LiHe⁴⁺ at a bond length of 6, 5fπ state: a lower bound for an excited state, by cutting at its nodes

An electron moves around two fixed nuclei on the z axis: A, of charge 3, at z = −3, and B, of charge 2, at z = 3. Its distances are a from A and b from B. In atomic units, without the constant Coulomb energy between A and B,
  H = −∇²/2 + V, with V = −3/a − 2/b.
Use the prolate spheroidal coordinates λ = (a + b)/6 and μ = (a − b)/6, and let p = λ² − μ², so that λ ≥ 1, −1 ≤ μ ≤ 1 and V = μ/(3p) − 5λ/(3p). The eigenfunctions with angular momentum 1 about the axis can be taken to be (x + iy) times a function of λ times a function of μ. E is the energy of the one with one node in λ and two nodes in μ, named here by its united-atom limit. Numerically, E ≈ −0.517309 (computed). The task is to prove E ≥ −0.519 without a basis set.

With the factor x + iy taken out, 18p(H + 0.519) acts as the sum of
  L = −(λ² − 1)∂²/∂λ² − 4λ∂/∂λ + 9.342λ² − 30λ and
  M = −(1 − μ²)∂²/∂μ² + 4μ∂/∂μ + 6μ − 9.342μ².
Let F be L's eigenvalue with one node, and G be M's with two nodes. If −0.519 is replaced by a higher energy, F + G falls, because p > 0, and it vanishes at E. So the claim is that F + G ≥ 0. Numerically F ≈ −5.9289 and G ≈ 6.0213, so the two lower bounds can afford to lose 0.0924 between them.

To bound an eigenvalue with n nodes, cut the range at any n points. Vanishing there is n conditions, so by the min–max principle the eigenvalue is at least the lowest of the pieces' own lowest eigenvalues, for functions that vanish at the cuts. Nothing is lost if the cuts are at the true nodes. By Barta's inequality, a piece's lowest eigenvalue is at least the infimum of w = Lφ/φ, or Mφ/φ, for any smooth φ that is positive inside it. Take φ to be exp(−S) times a factor that vanishes at the cuts, with separate coefficients in S on each piece. Each round works on one variable, and first tries moving its cuts, if any are free to move. If there are none, or that wins back too little of the loss, it adds a term instead. The terms to try are drawn at random from a short list, with some constants sized from the computed mean of λ on its outermost piece. They are judged by the total over the pieces, since moving the cuts can share out a gain. Optimized values are only computed. The losses come from the printed numbers, as does the final percentage, which is rounded up.

A hydrogen-like 5f orbital with this energy has its radial node at r ≈ 3.93. At that distance from the axis in the midplane, λ = √(1 + r²/9), so first cut at λ = 1.6.
On 1 ≤ λ ≤ 1.6, with φ = (1.6 − λ) exp(−αλ),
  w = −α²(λ² − 1) + (4α − 30)λ + 9.342λ² − 2α(λ² − 1)/(1.6 − λ) + 4λ/(1.6 − λ).
The best choice is α ≈ 1.87, for which inf w ≈ −7.25.
On λ ≥ 1.6, with φ = (λ − 1.6) exp(−αλ),
  w = −α²(λ² − 1) + (4α − 30)λ + 9.342λ² + 2α(λ² − 1)/(λ − 1.6) − 4λ/(λ − 1.6).
The best choice is α ≈ 2.37, for which inf w ≈ −5.98.

First cut μ at the nodes of the united atom's spherical harmonic, μ = −0.45 and 0.45. With only μ in S, some piece has no bound (computed), so include μ² too.
On −1 ≤ μ ≤ −0.45, with φ = (−0.45 − μ) exp(−αμ − βμ²),
  w = 2β(1 − μ²) + (6 − 4α)μ − (8β + 9.342)μ² − 2α(1 − μ²)/(−0.45 − μ) − 4μ/(−0.45 − μ) − 4βμ(1 − μ²)/(−0.45 − μ) − (1 − μ²)(α + 2βμ)².
The best choice is α ≈ 0.593 and β ≈ −0.595, for which inf w ≈ −1.2.
On −0.45 ≤ μ ≤ 0.45, with φ = (0.45 + μ)(0.45 − μ) exp(−αμ − βμ²),
  w = 2β(1 − μ²) + (6 − 4α)μ − (8β + 9.342)μ² − (10μ² − 2)/((0.45 + μ)(0.45 − μ)) − 4αμ(1 − μ²)/((0.45 + μ)(0.45 − μ)) − 8βμ²(1 − μ²)/((0.45 + μ)(0.45 − μ)) − (1 − μ²)(α + 2βμ)².
The best choice is α ≈ 0.214 and β ≈ −0.258, for which inf w ≈ 9.2.
On 0.45 ≤ μ ≤ 1, with φ = (μ − 0.45) exp(−αμ − βμ²),
  w = 2β(1 − μ²) + (6 − 4α)μ − (8β + 9.342)μ² + 2α(1 − μ²)/(μ − 0.45) + 4μ/(μ − 0.45) + 4βμ(1 − μ²)/(μ − 0.45) − (1 − μ²)(α + 2βμ)².
The best choice is α ≈ −0.866 and β ≈ −0.158, for which inf w ≈ 8.7.

Round 1. The bounds lose 1.3 on F and 7.2 on G, so work on G. The lowest piece is −1 ≤ μ ≤ −0.45. A piece's level rises as it shrinks, so adjust the cuts numerically, towards equal bounds. Rounded, the new cuts are at μ = −0.6653 and 0.2815, and inf w on the pieces is 5.968, 5.965 and 5.966.

Round 2. The bounds lose 1.3 on F and 0.056 on G, so work on F. The lowest piece is 1 ≤ λ ≤ 1.6. A piece's level rises as it shrinks, so adjust the cut numerically, towards equal bounds. Rounded, the new cut is at λ = 1.57, and inf w on the pieces is −6.54 and −6.61.

Round 3. The bounds lose 0.68 on F and 0.056 on G, so work on F. An attempt to move the cut gains little. The piece whose bound is furthest below its own computed level is λ ≥ 1.57, where the best S is about 2.39λ, for which w is 17.53, −5.24, −6.26, 6.31 and 81.14 at λ = 1.6, 1.9, 2.6, 4.1 and 7.1. Try another term in S:
  term | inf w on each piece
  1/λ | −6.30, −5.84
  1/(3 + λ) | −6.28, −5.69
  ln(1 + λ) | −6.27, −5.75
Keep 1/(3 + λ), which has the highest total, so that S = αλ + β/(3 + λ).

Round 4. The bounds lose 0.35 on F and 0.056 on G, so work on F. The lowest piece is 1 ≤ λ ≤ 1.57. A piece's level rises as it shrinks, so adjust the cut numerically, towards equal bounds. Rounded, the new cut is at λ = 1.5578, and inf w on the pieces is −5.966 and −5.967.

Round 5. The bounds lose 0.038 on F and 0.056 on G, so work on G. An attempt to move the cuts gains little. The piece whose bound is furthest below its own computed level is −0.6653 ≤ μ ≤ 0.2815, where the best S is about 0.7313μ − 0.509μ², for which w is 7.019, 5.995, 6.000, 6.129 and 6.233 at μ = −0.6, −0.4, −0.2, 0 and 0.2. Try another term in S:
  term | inf w on each piece
  1/(2 + μ) | 5.980, 6.045, 6.001
  1/(2 − μ) | 5.982, 6.050, 5.992
  μ⁴ | 5.981, 6.014, 5.995
  μ³ | 5.981, 6.059, 5.997
  ln(2 − μ) | 5.982, 6.052, 5.993
Keep μ³, which has the highest total, so that S = αμ + βμ² + γμ³.

The bounds are now about −5.9674 and 5.9813, whose sum is safely positive. So it is enough to prove F ≥ −5.974 and G ≥ 5.974. On each piece, try subsets of the terms, and keep the fewest that leave room for rounding. Round their coefficients one at a time, optimizing the rest again. With these rounded coefficients, each piece's inequality is one for a polynomial on an interval, and is proved by Bernstein subdivision:
  1 ≤ λ ≤ 1.5578: φ = (1.5578 − λ) exp(−S) with S = 3.146λ + 20/(3 + λ) gives w ≥ −5.974
  λ ≥ 1.5578: φ = (λ − 1.5578) exp(−S) with S = 2.962λ + 15.6/(3 + λ) gives w ≥ −5.974
  −1 ≤ μ ≤ −0.6653: φ = (−0.6653 − μ) exp(−S) with S = 2.754μ + 0.43μ² + 0.15μ³ gives w ≥ 5.974
  −0.6653 ≤ μ ≤ 0.2815: φ = (0.2815 − μ)(0.6653 + μ) exp(−S) with S = 0.74μ − 0.52μ² − 0.07μ³ gives w ≥ 5.974
  0.2815 ≤ μ ≤ 1: φ = (μ − 0.2815) exp(−S) with S = −0.55μ − 0.14μ³ gives w ≥ 5.974
Hence F + G ≥ 0, and E ≥ −0.519, which is within 0.33% of the computed E.